Stability against breakup of t p π⁻ π⁻

Four point charges move in continuous three-dimensional space, with H = Σ pᵢ²/2mᵢ + Σᵢ<ⱼ qᵢqⱼ/rᵢⱼ and ħ = 1. Particles 1 to 4 are t, p, π⁻, π⁻, with charges +1, +1, −1, −1 and masses 26.58, 8.88, 1.321, 1.321 in muon masses, so that energies are in muonic hartree. Only Coulomb forces act, and nothing decays. E is the bottom of the spectrum, at zero total momentum, with identical particles symmetric in space. Labels such as 13 name groups of particles. Is there a bound state, and by how much?

All bounds are rounded outwards (lower ones down, upper ones up), with T and the required −V rounded up. Percentages come from the printed numbers and, except the first trial function's, are rounded down.

By the HVZ theorem the continuum starts at the lowest breakup into two fragments. A trial energy proves binding only against lower bounds on those. A fragment with no attraction counts as 0, and a pair with attraction −g/r and ν = 1/mᵢ + 1/mⱼ has −g²/(2ν). Triples are bounded below by a verified local energy (Barta) or by their pairs. Upper bounds come from Gaussians or from their own breakups. Rounded outwards:
13 (t π⁻), 14: g = 1, ν = 1/26.58 + 1/1.321, energy [−0.62923, −0.62922]
23 (p π⁻), 24: g = 1, ν = 1/8.88 + 1/1.321, energy [−0.57497, −0.57496]
123 (t p π⁻), 124: [−0.67049, −0.66836], at least 6.2% below its pair 13
134 (t π⁻ π⁻): [−0.66561, −0.66235], at least 5.2% below its pair 13
234 (p π⁻ π⁻): [−0.60629, −0.60305], at least 4.8% below its pair 23

The breakups, up to symmetry, are:
fragments | their charges | energy
13 + 24 | 0, 0 | [−1.20420, −1.20418]
123 + 4 | +1, −1 | [−0.67049, −0.66836]
134 + 2 | −1, +1 | [−0.66561, −0.66235]
234 + 1 | −1, +1 | [−0.60629, −0.60305]
12 + 34 | +2, −2 | 0
The lowest is 13 + 24.

A first trial function is exp(−Σ aᵢⱼrᵢⱼ²), with a₁₃ = a₁₄ = 0.20, a₂₃ = a₂₄ = 0.16 and the rest zero. Its kinetic energy is (3/2)Σaν ≈ (3/2)(2 × 0.20 × 0.7946 + 2 × 0.16 × 0.8696) ≈ 0.894. Each ⟨1/r⟩ is √(8/(πΩ)), where Ω is the pair's resistance in a network of conductances aᵢⱼ: Ω₁₂ = 5.625, Ω₁₃ = Ω₁₄ = 3.889, Ω₂₃ = Ω₂₄ = 4.514, Ω₃₄ = 5.556. The potential energy is 0.6728 − 2 × 0.8092 − 2 × 0.7511 + 0.6770 ≈ −1.771. The total, about −0.877, is 27% short of −1.20420.

Sums of such Gaussians, symmetrized and with every aᵢⱼ locally optimized as a random search adds terms, under a growing cap on their widths, give in ball arithmetic the upper bounds U. Margins are relative, and rounded down.
Gaussians | U | margin below −1.20420 | seconds
1 | −1.039 | −13.8% | 0.03
3 | −1.198 | −0.515% | 0.1
8 | −1.277 | 6.04% | 0.3
20 | −1.29532 | 7.56% | 1.0
60 | −1.29898 | 7.87% | 3.0
200 | −1.29927 | 7.89% | 15

U first passes −1.20420 with eight Gaussians. The system is bound, by at least 0.0950. A separate comparison with the clamped-nuclei curve of H₂ gives E ≥ −1.3744, so the binding energy is at most 0.171.

In the last trial state (⟨1/r⟩ is rounded so as to raise the energy, and ⟨r⟩ is uncertified):
pairs | qᵢqⱼ | ⟨1/r⟩ | ⟨r⟩ | ⟨r⟩ of the pair alone
12 | +1 | 0.68046 | 1.71 | –
13, 14 | −1 | 1.0069 | 1.50 | 1.19
23, 24 | −1 | 0.93638 | 1.59 | 1.30
34 | +1 | 0.60765 | 2.12 | –
Its potential energy is thus V ≤ −2.5984, and its kinetic energy is found to be T ≤ 1.1349/m₁ + 0.93485/m₂ + 0.76044/m₃ + 0.76044/m₄. For other masses the same state, best dilated, gives E ≤ −V²/(4T). That proves binding if it's below each breakup whose fragments don't have opposite charges, since a 1/r tail binds any that do. For example:
change | T | E ≤ | those breakups ≥ | verdict
m₁ × 0.8 | 1.3100 | −1.2884 | −1.1969 (13 + 24) | bound
m₁ × 1.25 | 1.2908 | −1.3076 | −1.2103 (13 + 24) | bound
m₂ × 0.8 | 1.3257 | −1.2732 | −1.1862 (13 + 24) | bound
m₂ × 1.25 | 1.2783 | −1.3204 | −1.2195 (13 + 24) | bound
m₃ × 0.8 | 1.4432 | −1.1695 | −1.1015 (14 + 23) | bound
m₃ × 1.25 | 1.1842 | −1.4253 | −1.3524 (13 + 24) | bound
m₃ and m₄ × 0.8 | 1.5872 | −1.0634 | −0.9804 (13 + 24) | bound
m₃ and m₄ × 1.25 | 1.0691 | −1.5788 | −1.4736 (13 + 24) | bound
At the original masses it's enough that −V ≥ 2.5017 > √(4 × 1.2993 × 1.20420). The repulsions add up to at most 1.289 and can only raise thresholds, so they could all be 7.5% stronger.

Suppose that only one level of the trial state's symmetry lay below ρ = −1.20420, which isn't proved. With the state's variance of 0.0300 and ρ − U ≥ 0.0950, Temple's inequality would give E ≥ −1.2992753 − 0.0300/0.0950 ≥ −1.616, no better than −1.3744. A further calculation, which weights the residual by the inverse kinetic energy (Lehmann and Goerisch), would give −1.299545. Without the hypothesis, this shows only that some level lies between that value and ρ.